Certified correlations of the spin-½ Heisenberg sawtooth chain with a field along x

Each cell n ∈ ℤ has spins aₙ and bₙ of length ½ (ħ = 1), and

H = Σₙ [aₙ·bₙ + bₙ·aₙ₊₁ + aₙ·aₙ₊₁ − aˣₙ − bˣₙ].

Bound the mean of O = aˣₙbˣₙ, averaged over n, in every ground state, and then other correlations.

Bounds, including those on probabilities, are rounded outwards (lower ones down, upper ones up). Widths and probabilities come from the printed bounds.

The spectrum of O runs from −0.25 to 0.25. A matrix-product state of bond dimension χ = 48 has energy at most U = −1.0084 per cell. A ground state of H is a trial state for H + tΣₙO, so if that operator's energy is at least L(t), then t⟨O⟩ ≥ L(t) − U.

For t = 2, that operator is the sum of the translates of

K = a₁·b₁ + b₁·a₂ + a₁·a₂ − aˣ₁ − bˣ₁ + 2 aˣ₁bˣ₁.

The lowest of the 8 levels of K is −1.25. So ⟨O⟩ ≥ (−1.25 + 1.0084)/2 ≥ −0.121.

For t = −2, take

K = 0.43 a₁·b₁ + 0.57 a₂·b₂ + 0.47 b₁·a₂ + 0.53 b₂·a₃ + 0.49 a₁·a₂ + 0.51 a₂·a₃ + 0.02 aˣ₁ − 0.53 aˣ₂ − 0.49 aˣ₃ − 0.38 bˣ₁ − 0.62 bˣ₂ − 0.87 aˣ₁bˣ₁ − 1.13 aˣ₂bˣ₂.

The lowest of the 32 levels of K is −1.0947. So ⟨O⟩ ≤ (−1.095 + 1.0084)/(−2) ≤ 0.044.

Averaged over translations, any state's density matrix on the consecutive sites b₁, a₂, b₂, a₃, b₃, a₄, b₄ (written b₁…b₄) has equal marginals on its first and last five spins. Minimizing the energy over all such matrices, at round values of t picked with hindsight from the optimization below, gives:

t | L(t) | ⟨O⟩
−2 | −1.089 | ≤ 0.041
−1 | −1.048 | ≤ 0.040
−0.5 | −1.040 | ≤ 0.064
0.5 | −1.045 | ≥ −0.074
1 | −1.061 | ≥ −0.053
2 | −1.251 | ≥ −0.122

With t optimized for each side, and shown rounded, the interval closes as follows. Each row rests on separate certificates, which are not printed. Widths are fractions of the operator's spectral range.

best cluster tried of each length, by L(0) | L(0) | best t (lower, upper) | ⟨O⟩ | width | time
a₁b₁a₂ | −1.25001 | 2.0, −2.8 | −0.121 to 0.090 | 42% | 0.02 s
a₁…b₂ | −1.25001 | 2.0, −3.1 | −0.121 to 0.078 | 40% | 0.03 s
a₁…a₃ | −1.065 | 1.429, −1.87 | −0.070 to 0.043 | 23% | 0.04 s
a₁…b₃ | −1.046 | 1.2, −1.58 | −0.059 to 0.040 | 20% | 0.1 s
b₁…b₄ | −1.039 | 1.03, −1.4 | −0.052 to 0.037 | 18% | 0.5 s

Without any U, b₁…b₄ allows −0.25 to 0.25; with U = −0.74999 (χ = 1), −0.25 to 0.135; with U = −1.00139 (χ = 2), −0.059 to 0.042.

The same method bounds other means. The last two columns, from the density matrix that gives L(0) and from the trial state, are uncertified.

operator | spectral range | proved on b₁…b₄ | width | at L(0) | trial state
aₙ·bₙ | 1 | −0.186 to 0.065 | 25% | −0.047 | −0.071
aₙ·aₙ₊₁ | 1 | −0.500 to −0.260 | 24% | −0.456 | −0.370
aˣₙ | 1 | −0.094 to 0.131 | 23% | 0.008 | 0.046
bˣₙ | 1 | 0.340 to 0.5 | 16% | 0.480 | 0.452
aˣₙbˣₙ | 0.5 | −0.052 to 0.037 | 18% | −0.004 | 0.002
aᶻₙbᶻₙ | 0.5 | −0.088 to 0.044 | 26% | −0.022 | −0.036
aʸₙbʸₙ | 0.5 | −0.088 to 0.044 | 26% | −0.022 | −0.036
aˣₙaˣₙ₊₁ | 0.5 | −0.208 to −0.100 | 22% | −0.165 | −0.152
aᶻₙaᶻₙ₊₁ | 0.5 | −0.199 to −0.059 | 28% | −0.146 | −0.109

These averages over n have consequences. The spins aₙ and aₙ₊₁ are entangled for at least some n, as −0.26 < −0.25, the limit for separable states, and form a singlet with mean probability 51.0 to 75.0%. The signs of ⟨aₙ·bₙ⟩, ⟨aˣₙ⟩, ⟨aˣₙbˣₙ⟩, ⟨aᶻₙbᶻₙ⟩ and ⟨aʸₙbʸₙ⟩ stay open.